Ising model on the pyrochlore lattice, with J₁, J₂, J₃′, W and h

The infinite pyrochlore lattice has sites (0,0,0), (1,1,0), (1,0,1), (0,1,1), repeated with periods (2,2,0), (2,0,2) and (0,2,2), with metric R² = x² + y² + z². Each site has a spin σ = ±1, and H = Σ J σᵢσⱼ + Σ W σᵢσⱼσₖ − Σ h σᵢ, counting each pair once, with couplings labelled by symmetry class. W acts on every image of the triangle (−1,−1,0), (0,0,0), (1,0,1) (6 per site).

class | R² | example | pairs per site
1 | 2 | (0,0,0) to (1,1,0) | 3
2 | 6 | (0,0,0) to (2,−1,1) | 6
3′ | 8 | (0,0,0) to (2,2,0), a site at its midpoint | 3

Bound the ground-state energy per site, E₀, for (J₁, J₂, J₃′, W, h) = (4, 2, −1, −1, 3), (20, 11, 7, −2, 72), (20, 14, 12, −1, 200), (8, −6, −1, 3, 11) and (6, −1, 3, −2, 19).

With spatial averages M = ⟨σ⟩, C = ⟨σᵢσⱼ⟩ and T = ⟨σᵢσⱼσₖ⟩, the energy per site is E = 3J₁C₁ + 6J₂C₂ + 3J₃′C₃′ + 6WT − hM. An inequality that holds in every state of a small cluster can be averaged over all the cluster's symmetry images. That makes it a linear constraint on these moments in any configuration, periodic or not. Below, a, b, c, … are the values on a cluster's sites, in order, and brackets give the classes of their pairs. Each step adds a constraint that the last optimum violates, and minimizes E again. The steps were picked from a wider search, with the final certificate known.

For (4, 2, −1, −1, 3), E = −3M + 12C₁ + 12C₂ − 3C₃′ − 6T. Term by term, E ≥ −36 at the moments (M, C₁, C₂, C₃′, T) = (1, −1, −1, 1, 1).
On the pair a (0,0,0), b (2,−1,1) [in class 2], L₁ = ⟨(1−a)(1−b)⟩ = 1 − 2M + C₂ ≥ 0. It was −2 at the last optimum; now linear programming gives E ≥ −33 at (0, −1, −1, 1, 1).
On the equilateral triangle a (0,0,0), b (1,1,0), c (1,0,1) [all pairs in class 1], ⟨(a+b+c)²⟩ = 3 + 6C₁ ≥ 1, as the sum is odd, so L₂ = 1 + 3C₁ ≥ 0. It was −2; now E ≥ −25 at (0, −1/3, −1, 1, 1).
On (2,2,0), (1,0,1), (3,1,2) [all pairs in class 2], (a+b+c)² ≥ 1 gives L₃ = 1 + 3C₂ ≥ 0. It was −2; now E ≥ −18 at (1/3, −1/3, −1/3, 1, 1).
On (−1,−1,0), (0,0,0), (1,0,1) [ab, bc in class 1; ac in 2; abc in T], L₄ = ⟨(1−a)(1−b)(1−c)⟩ = 1 − 3M + 2C₁ + C₂ − T ≥ 0. It was −2; now E ≥ −16 at (−1/3, −1/3, −1/3, 1, 1).
On the tetrahedron a (−1,−1,0), b (0,0,0), c (1,0,1), d (0,1,1) [ab, bc, bd, cd in 1; ac, ad in 2], ⟨(a+b+c+d+1)²⟩ = 5 + 8M + 8C₁ + 4C₂ ≥ 1, so L₅ = 1 + 2M + 2C₁ + C₂ ≥ 0. It was −2/3; now E ≥ −14 at (−1/5, −2/15, −1/3, 1, 1).
On (0,0,0), (2,2,0), (1,0,1) [ac in 1; bc in 2; ab in 3′], (b+c−a)² ≥ 1 gives L₆ = 1 − C₁ + C₂ − C₃′ ≥ 0. It was −1/5; now E ≥ −67/5 at (−1/5, −2/15, −1/3, 4/5, 1).
On the sites of L₄, L₇ = ⟨(1+a)(1−b)(1+c)⟩ = 1 + M − 2C₁ + C₂ − T ≥ 0. It was −4/15; now E ≥ −66/5 at (−1/5, −1/5, −1/5, 1, 1).
On the tetrahedron a (−1,−1,0), b (0,0,0), c (1,0,1), d (0,1,1), add these lines, whose means follow the arrows:
  c + d → 2M
  2cd + bc + bd → 4C₁
  ac + ad → 2C₂
  −(abc + abd) → −2T
Over 2⁴ states the least sum is −2, so L₈ = 1 + M + 2C₁ + C₂ − T ≥ 0. It was −4/5; now E ≥ −11 at (0, −1/3, −1/3, 1, 0).
The certificate is E + 11 = 2L₃ + (9/4)L₄ + (15/4)L₈ + 3(1 − C₃′), in which no term is negative. From above, a search of periodic cells suggests σ = −1 only where z ≡ 0 mod 2 (4-site cell). Per cell 8 of 12, 16 of 24 and 0 of 12 pairs are antiparallel, which matches the optimum, so E₀ = −11.
Relative to the ordering energy (a uniformly random configuration’s energy minus this one’s), 11, the gap went 227%, 200%, 127%, 64%, 45%, 27%, 22%, 20%, 0, and dropping one constraint reopens it to 9.1% (L₃), 27% (L₄) or 20% (L₈). For general couplings the multipliers are (4J₂ − J₁)/2 on L₃, (3J₁ + 6W + h)/4 on L₄, (3J₁ + 12W)/2 on L₅, (−3J₁ − 30W − h)/4 on L₈ and −3J₃′ on (1 − C₃′). Varying W alone, the proof holds for −1 ≤ W ≤ −1/2.

For (20, 11, 7, −2, 72), E = −72M + 60C₁ + 66C₂ + 21C₃′ − 12T. With L₁ to L₈, E ≥ −75 at (1/3, −1/3, −1/3, −1, −1).
On the sites of L₆, (a+b+c)² ≥ 1 gives L₉ = 1 + C₁ + C₂ + C₃′ ≥ 0. It was −2/3; now E ≥ −61 at (1/3, −1/3, −1/3, −1/3, −1).
On the rectangle a (2,1,−1), b (0,0,0), c (2,2,0), d (0,1,1) [ac, bd in 1; ab, cd in 2; ad, bc in 3′], ⟨(a+b+c+d−1)²⟩ = 5 − 8M + 4C₁ + 4C₂ + 4C₃′ ≥ 1, so L₁₀ = 1 − 2M + C₁ + C₂ + C₃′ ≥ 0. It was −2/3; now E ≥ −49 at (0, −1/3, −1/3, −1/3, 0).
On the octahedron a (2,1,−1), b (1,2,−1), c (0,0,0), d (2,2,0), e (1,0,1), f (0,1,1) [ab, ad, bd, ce, cf, ef in 1; ac, ae, bc, bf, de, df in 2; af, be, cd in 3′], ⟨(a+b+c+d+e+f−1)²⟩ = 7 − 12M + 12C₁ + 12C₂ + 6C₃′ ≥ 1, so L₁₁ = 1 − 2M + 2C₁ + 2C₂ + C₃′ ≥ 0. It was −2/3; now E ≥ −37 at (1/3, 1/3, −1/3, −1/3, 1/3).
The certificate is E + 37 = 4L₃ + (21/2)L₄ + (3/2)L₇ + 21L₁₁. Take σ = −1 only where 3x − z ≡ 0, 1, 7, 8 mod 10 (20-site cell). Per cell 24 of 60, 80 of 120 and 40 of 60 pairs are antiparallel, and the moments are (1/5, 1/5, −1/3, −1/3, 7/15), so E₀ = −37.
Relative to the ordering energy, 37, the gap went 103%, 65%, 32%, 0, and dropping one constraint reopens it to 11% (L₃), 43% (L₄), 3.6% (L₇) or 32% (L₁₁). The simpler choice of σ = −1 only where z ≡ 0 mod 3 (12-site cell) has moments (1/3, 1/9, −1/3, 1/9, −1/9), so the certificate's nonzero term is L₇ = 8/9, and it lies (3/2)·(8/9) = 4/3 above the lower bound.

For (20, 14, 12, −1, 200), E = −200M + 60C₁ + 84C₂ + 36C₃′ − 6T. With L₁ to L₁₁, E ≥ −110 at (1, 0, 1, 0, −1).
On (0,0,0), (2,2,0) [in class 3′], L₁₂ = ⟨(1−a)(1−b)⟩ = 1 − 2M + C₃′ ≥ 0. It was −1; now E ≥ −102 at (3/5, −1/5, 1/5, 1/5, −1).
On the sites of L₁₁, ⟨(a+b+c+d+e+f−3)²⟩ = 15 − 36M + 12C₁ + 12C₂ + 6C₃′ ≥ 1, so L₁₃ = 7 − 18M + 6C₁ + 6C₂ + 3C₃′ ≥ 0. It was −16/5; now E ≥ −266/3 at (1/3, 1/3, −1/3, −1/3, 1/3).
On a (2,1,−1), b (1,2,−1), c (0,0,0), d (1,1,0), e (2,2,0), f (1,0,1), g (0,1,1) [ab, ad, ae, bd, be, cd, cf, cg, de, df, dg, fg in 1; ac, af, bc, bg, ef, eg in 2; ag, bf, ce in 3′], ⟨(a+b+c−d+e+f+g−2)²⟩ = 11 − 20M + 12C₂ + 6C₃′ ≥ 1, so L₁₄ = 5 − 10M + 6C₂ + 3C₃′ ≥ 0. It was −4/3; now E ≥ −250/3 at (1/3, 1/9, −1/3, 1/9, −1/9).
The certificate is E + 250/3 = 2L₃ + 6L₄ + (1/2)L₁₁ + (47/6)L₁₃ + 4L₁₄. Take σ = −1 only where z ≡ 0 mod 3 (12-site cell). Per cell 16 of 36, 48 of 72 and 16 of 36 pairs are antiparallel, which matches the optimum, so E₀ = −250/3.
Relative to the ordering energy, 250/3, the gap went 32%, 22%, 6.4%, 0, and dropping one constraint reopens it to 6.4% (L₄), 0.20% (L₁₁), 22% (L₁₃) or 6.4% (L₁₄). Dropping just L₃ costs nothing. For general couplings the multipliers are 2J₂ − 2J₃′ + 2W on L₃, −6W on L₄, (4J₁ + 10J₃′ − 2W − h)/4 on L₁₁, (2J₁ − 10J₃′ + 26W + h)/12 on L₁₃ and (2J₃′ − J₁ − 4W)/2 on L₁₄. Varying h alone, the proof holds for 106 ≤ h ≤ 202. Below 106 the structure is beaten by σ = −1 only where 3x − z ≡ 0, 1, 7, 8 mod 10 (20-site cell), with moments (1/5, 1/5, −1/3, −1/3, 7/15).

For (8, −6, −1, 3, 11), E = −11M + 24C₁ − 36C₂ − 3C₃′ + 18T. With L₁ to L₁₄, E ≥ −662/9 at (7/9, −1/3, 1, 1, −1).
On (0,0,0), (1,1,0) [in class 1], L₁₅ = ⟨(1−a)(1−b)⟩ = 1 − 2M + C₁ ≥ 0. It was −8/9; now E ≥ −206/3 at (1/3, −1/3, 1, 1, −1).
On (0,0,0), (1,1,0), (2,−1,1) [ab in 1; ac, bc in 2], (a+b−c)² ≥ 1 gives L₁₆ = 1 + C₁ − 2C₂ ≥ 0. It was −4/3; now E ≥ −134/3 at (1/3, −1/3, 1/3, 1, −1).
On the sites of L₆, (a−b+c)² ≥ 1 gives L₁₇ = 1 + C₁ − C₂ − C₃′ ≥ 0. It was −2/3; now E ≥ −44 at (1, 1, 1, 1, −1).
On (−1,−1,0), (0,0,0), (1,0,1) [ac in class 2; abc in T], ⟨(1−a)(1−b)(1+c) + (1+a)(1−b)(1−c)⟩ = 2 − 2M − 2C₂ + 2T, so L₁₈ = 1 − M − C₂ + T ≥ 0. It was −2; now E ≥ −106/3 at (−1/3, −1/3, 1/3, 1/3, −1).
On the sites of L₄, L₁₉ = ⟨(1+a)(1+b)(1+c)⟩ = 1 + 3M + 2C₁ + C₂ + T ≥ 0. It was −4/3; now E ≥ −33 at (0, −1/3, 1/3, 1/3, −2/3).
On a (2,1,−1), b (0,0,0), c (2,2,0), d (1,0,1), e (0,1,1) [ac, bd, be, de in 1; ab, ad, cd, ce in 2; ae, bc in 3′], ⟨(b+d+e−a−c)²⟩ = 5 + 8C₁ − 8C₂ − 4C₃′ ≥ 1, so L₂₀ = 1 + 2C₁ − 2C₂ − C₃′ ≥ 0. It was −2/3; now E ≥ −31 at (0, −1/3, 1/3, −1/3, −2/3).
On a (2,1,−1), b (1,2,−1), c (0,0,0), d (1,1,0), e (2,2,0), f (1,0,1), g (0,1,1), add:
  −2d → −2M
  ab + ae + be + cf + cg + fg → 6C₁
  −(ac + af + bc + bg + ef + eg) → −6C₂
  acd + adf + bcd + bdg + def + deg → 6T
Over 2⁷ states the least sum is −4, so L₂₁ = 2 − M + 3C₁ − 3C₂ + 3T ≥ 0. It was −2; now E ≥ −47/2 at (1/2, 0, 1/2, 0, 0).
The certificate is E + 47/2 = (3/8)L₁₂ + (45/8)L₁₆ + (51/8)L₁₈ + (27/8)L₂₀ + (31/8)L₂₁. Take σ = −1 only at (0,0,0), (2,3,1), (3,1,2), (1,2,3), with periods (4,0,0), (0,4,0), (0,0,4) (16-site cell). Per cell 24 of 48, 24 of 96 and 24 of 48 pairs are antiparallel, which matches the optimum, so E₀ = −47/2.
Relative to the ordering energy, 47/2, the gap went 213%, 192%, 90%, 87%, 50%, 40%, 32%, 0, and dropping one constraint reopens it to 19% (L₁₆), 36% (L₁₈), 6.4% (L₂₀) or 32% (L₂₁). Dropping just L₁₂ costs nothing. As M = 1/2 − (3/8)L₁₂ + (3/8)L₁₆ − (3/8)L₁₈ − (3/8)L₂₀ + (1/8)L₂₁, any configuration within ε of E₀ has 1/2 − ε ≤ M ≤ 1/2 + (1/15)ε.

For (6, −1, 3, −2, 19), E = −19M + 18C₁ − 6C₂ + 9C₃′ − 12T. With L₁ to L₂₁, E ≥ −27 at (0, −1/5, 2/5, −1, 1).
On a (2,1,−1), b (1,2,−1), c (0,0,0), d (1,1,0), e (2,2,0), f (3,3,0), g (2,−1,1), k (1,0,1), l (0,1,1), m (4,1,1), o (3,2,1), p (2,3,1), r (1,−1,2), s (2,0,2), t (3,1,2), u (4,2,2), v (3,0,3), w (2,1,3), add:
  −2(d + e + k + o + s + t) − 4(b + c + f + r + u + v) → −36M
  2(bd + be + cd + ck + de + dk + ef + eo + fo + kr + ks + ot + ou + rs + st + sv + tu + tv) → 36C₁
  bc + bf + cr + fu + rv + uv − (ac + af + ak + ao + bl + bp + cg + dg + do + dp + ds + ek + el + em + et + fm + gt + gv + kt + kw + lr + ls + ms + mv + os + ow + pt + pu + rw + uw) → −24C₂
  2(bk + bo + ce + cs + df + dr + eu + ft + kv + ov + rt + su) → 24C₃′
  −(acd + adk + aef + aeo + bcd + bdl + bef + bep + cgk + ckr + dek + del + deo + dep + dgk + dks + emo + eot + fmo + fou + gst + gsv + klr + kls + kst + ksw + mst + mtv + opt + opu + ost + otw + rsv + rsw + tuv + tuw) → −36T
Over 2¹⁸ states the least sum is −36, so L₂₂ = 3 − 3M + 3C₁ − 2C₂ + 2C₃′ − 3T ≥ 0. It was −17/5; now E ≥ −169/11 at (14/55, −3/11, 3/11, −27/55, −2/55).
On the regular tetrahedron a (0,0,0), b (1,1,0), c (1,0,1), d (0,1,1) [all pairs in class 1], ⟨(a+b+c+d−1)²⟩ = 5 − 8M + 12C₁ ≥ 1, so L₂₃ = 1 − 2M + 3C₁ ≥ 0. It was −18/55; now E ≥ −253/17 at (4/17, −3/17, 3/17, −9/17, 2/17).
On the sites of L₁₄, ⟨(a+b+c+d+e+f+g−2)²⟩ = 11 − 28M + 24C₁ + 12C₂ + 6C₃′ ≥ 1, so L₂₄ = 5 − 14M + 12C₁ + 6C₂ + 3C₃′ ≥ 0. It was −16/17; now E ≥ −44/3 at (1/3, −1/9, 1/3, −1/3, 1/9).
The certificate is E + 44/3 = (3/8)L₄ + (9/16)L₁₂ + (31/8)L₂₂ + (23/24)L₂₃ + (11/48)L₂₄. Take σ = −1 only at (0,0,0), (3,3,0), (1,5,0), (5,0,1), (4,1,1), (1,4,1), (3,0,3), (0,3,3), (1,1,4), (0,1,5), with periods (4,−2,2), (2,4,−2), (−2,2,4) (28-site cell). Per cell 48 of 84, 60 of 168 and 54 of 84 pairs are antiparallel, and the moments are (2/7, −1/7, 2/7, −2/7, 1/7), so −44/3 ≤ E₀ ≤ −14. The gap, (9/16)·(1/7) + (31/8)·(1/7) + (11/48)·(1/7) = 2/3, comes from L₁₂ = 1/7, L₂₂ = 1/7 and L₂₄ = 1/7. The search did not close it.
Relative to the ordering energy, 14, the gap went 93%, 9.7%, 6.3%, 4.8%, and dropping one constraint widens it to 6.0% (L₄), 6.0% (L₁₂), 93% (L₂₂), 5.8% (L₂₃) or 6.3% (L₂₄). The simpler choice of σ = −1 only where 9x + 7y + z ≡ 0, 2, 4, 10, 18 mod 24 (24-site cell) has moments (1/4, −1/6, 5/18, −7/18, 1/12), so the certificate's nonzero terms are L₄ = 1/9, L₁₂ = 1/9 and L₂₂ = 1/6, and it lies (3/8)·(1/9) + (9/16)·(1/9) + (31/8)·(1/6) = 3/4 above the lower bound.

The searches whose results were kept took 4 s.